Weighted Anderson clusters for the spin-½ Heisenberg ladder with unequal legs, and with four-spin exchange

Each cell n ∈ ℤ has spins aₙ and bₙ of length ½ (ħ = 1), and

H = Σₙ [aₙ·aₙ₊₁ + 1.5 bₙ·bₙ₊₁ − 2 [aₙ·bₙ + (aₙ·aₙ₊₁)(bₙ·bₙ₊₁)]].

Bound the ground-state energy per cell, e, by sharing each coupling among its copies in a finite cluster, equally and then optimally.

Gaps come from the printed, rounded bounds.

If the translates of K add up to H, then e is at least K's lowest level. All bounds are verified and rounded outwards. On the consecutive sites a₁, b₁, a₂, b₂ (written a₁…b₂), equal shares give

K = a₁·a₂ + (3/2) b₁·b₂ − a₁·b₁ − a₂·b₂ − 2 (a₁·a₂)(b₁·b₂).

For total spin 0, with a₁ + b₁ of length 0 or 1, the matrix is [[9/8, −7√3/8], [−7√3/8, −21/8]]. The sectors of K begin at −(3 + √93)/4 ≈ −3.161 for total spin 0 (2 multiplets), −0.809 for 1 (3) and 0 for 2 (1). So e ≥ −3.161.

On b₁…b₃, equal shares give

K = a₂·a₃ + (3/4) (b₁·b₂ + b₂·b₃) − a₂·b₂ − a₃·b₃ − 2 (a₂·a₃)(b₂·b₃).

The sectors of K begin at −2.682 for total spin ½ (5 multiplets), −0.724 for 3/2 (4) and 0 for 5/2 (1). So e ≥ −2.682.

The lowest multiplet has ⟨b₁·b₂⟩ = −0.15 and ⟨b₂·b₃⟩ = −0.68; ⟨a₂·b₂⟩ = 0.156 and ⟨a₃·b₃⟩ = 0.160. To first order, moving part of a positive coupling to a copy with a higher mean, or of a negative coupling to a copy with a lower mean, raises the level. Optimizing and rounding gives

K = a₂·a₃ + 1.5 b₁·b₂ − 1.75 a₂·b₂ − 0.25 a₃·b₃ − 2 (a₂·a₃)(b₂·b₃).

The sectors of K begin at −2.445 for total spin ½, −1.238 for 3/2 and 0 for 5/2. So e ≥ −2.445.

Matrix-product states of bond dimension χ give e ≤ −1.477 (χ = 2), −1.846 (χ = 4), −1.881 (χ = 8), −1.896 (χ = 16), −1.898 (χ = 32) and −1.899 (χ = 48). For 13 of the 21 clusters tried, picked by their results, the table has the lower bound with equal shares, that level's total spin, and the bound with optimized shares. A gap is the distance to −1.899 as a fraction of |e| ≈ 1.899.

cluster | spins | states | equal shares | total spin | gap | optimized | gap | time
a₁…b₂ | 4 | 16 | −3.161 | 0 | 66% | −3.161 | 66% | 0.01 s
b₁…b₃ | 5 | 32 | −2.682 | ½ | 41% | −2.445 | 29% | 0.03 s
a₁…b₃ | 6 | 64 | −2.142 | 1 | 13% | −2.084 | 9.7% | 0.03 s
b₁…b₄ | 7 | 128 | −2.136 | ½ | 12% | −2.083 | 9.7% | 0.04 s
a₁…b₄ | 8 | 256 | −2.295 | 0 | 21% | −2.083 | 9.7% | 0.2 s
b₁…b₅ | 9 | 512 | −2.155 | ½ | 13% | −2.017 | 6.2% | 0.2 s
a₁…b₅ | 10 | 1024 | −2.062 | 1 | 8.6% | −1.973 | 3.9% | 0.4 s
b₁…b₆ | 11 | 2048 | −2.046 | ½ | 7.7% | −1.972 | 3.8% | 0.6 s
a₁…b₆ | 12 | 4096 | −2.132 | 0 | 12% | −1.972 | 3.8% | 8 s
a₁…a₇ | 13 | 8192 | −2.073 | ½ | 9.2% | −1.958 | 3.1% | 3 s
b₁…b₇ | 13 | 8192 | −2.054 | ½ | 8.2% | −1.955 | 2.9% | 4 s
a₁…b₇ | 14 | 16384 | −2.023 | 1 | 6.5% | −1.939 | 2.1% | 9 s
b₁…a₈ | 14 | 16384 | −2.011 | 0 | 5.9% | −1.955 (unconverged) | 2.9% | 16 s

So −1.939 ≤ e ≤ −1.899. The lower bound comes from the row a₁…b₇, by a separate certificate that is not printed. Optimized, a₁…b₅ already beats the −2.011 of 14 spins with equal shares. On b₁…b₆ optimizing gains 0.074. With the rest kept equal, reweighting aₙ·aₙ₊₁ alone recovers 49% of the unrounded gain; bₙ·bₙ₊₁ alone, 50%; aₙ·bₙ alone, 17%; (aₙ·aₙ₊₁)(bₙ·bₙ₊₁) alone, 58% (separate gains need not add up).

On a₁…b₇, the rounded shares below, listed from left to right, prove e ≥ −1.941. This cluster's −1.939 in the table above uses the shares before rounding. At the optimum, some state of the lowest level gives all copies of a term one mean. The means are uncertified.

term | copies' means at equal shares | new shares | common mean at the optimum | trial state
aₙ·aₙ₊₁ | −0.57, −0.27, −0.42, −0.42, −0.27, −0.57 | 0.08, 0.17, 0.25, 0.25, 0.17, 0.08 | −0.398 | −0.387
bₙ·bₙ₊₁ | −0.57, −0.28, −0.42, −0.42, −0.28, −0.57 | 0.1, 0.27, 0.38, 0.38, 0.27, 0.1 | −0.400 | −0.389
aₙ·bₙ | 0.20, 0.18, 0.20, 0.19, 0.20, 0.18, 0.20 | 0.05, −0.32, −0.41, −0.63, −0.42, −0.32, 0.05 | 0.201 | 0.202
(aₙ·aₙ₊₁)(bₙ·bₙ₊₁) | 0.42, 0.17, 0.28, 0.28, 0.17, 0.42 | −0.15, −0.35, −0.5, −0.5, −0.35, −0.15 | 0.269 | 0.263

Periodic rings have the uncertified energies per cell −1.9715 for 6 cells (below [−1.939, −1.899]), −1.8439 for 7 (above) and −1.9382 for 8 (inside).

With coupling J on (aₙ·aₙ₊₁)(bₙ·bₙ₊₁), the cluster b₁…b₃ has these rounded best shares. The upper bounds use χ ≤ 16.

J | equal-share bound | shares of bₙ·bₙ₊₁ | aₙ·bₙ | e ≥ | e ≤
−0.5 | −1.944 | 1, 0.5 | −1.5, −0.5 | −1.912 | −1.545
−1 | −2.177 | 1.25, 0.25 | −1.5, −0.5 | −2.092 | −1.650
−3 | −3.209 | 2, −0.5 | −1.75, −0.25 | −2.809 | −2.167
−4 | −3.747 | 2.25, −0.75 | −1.75, −0.25 | −3.170 | −2.449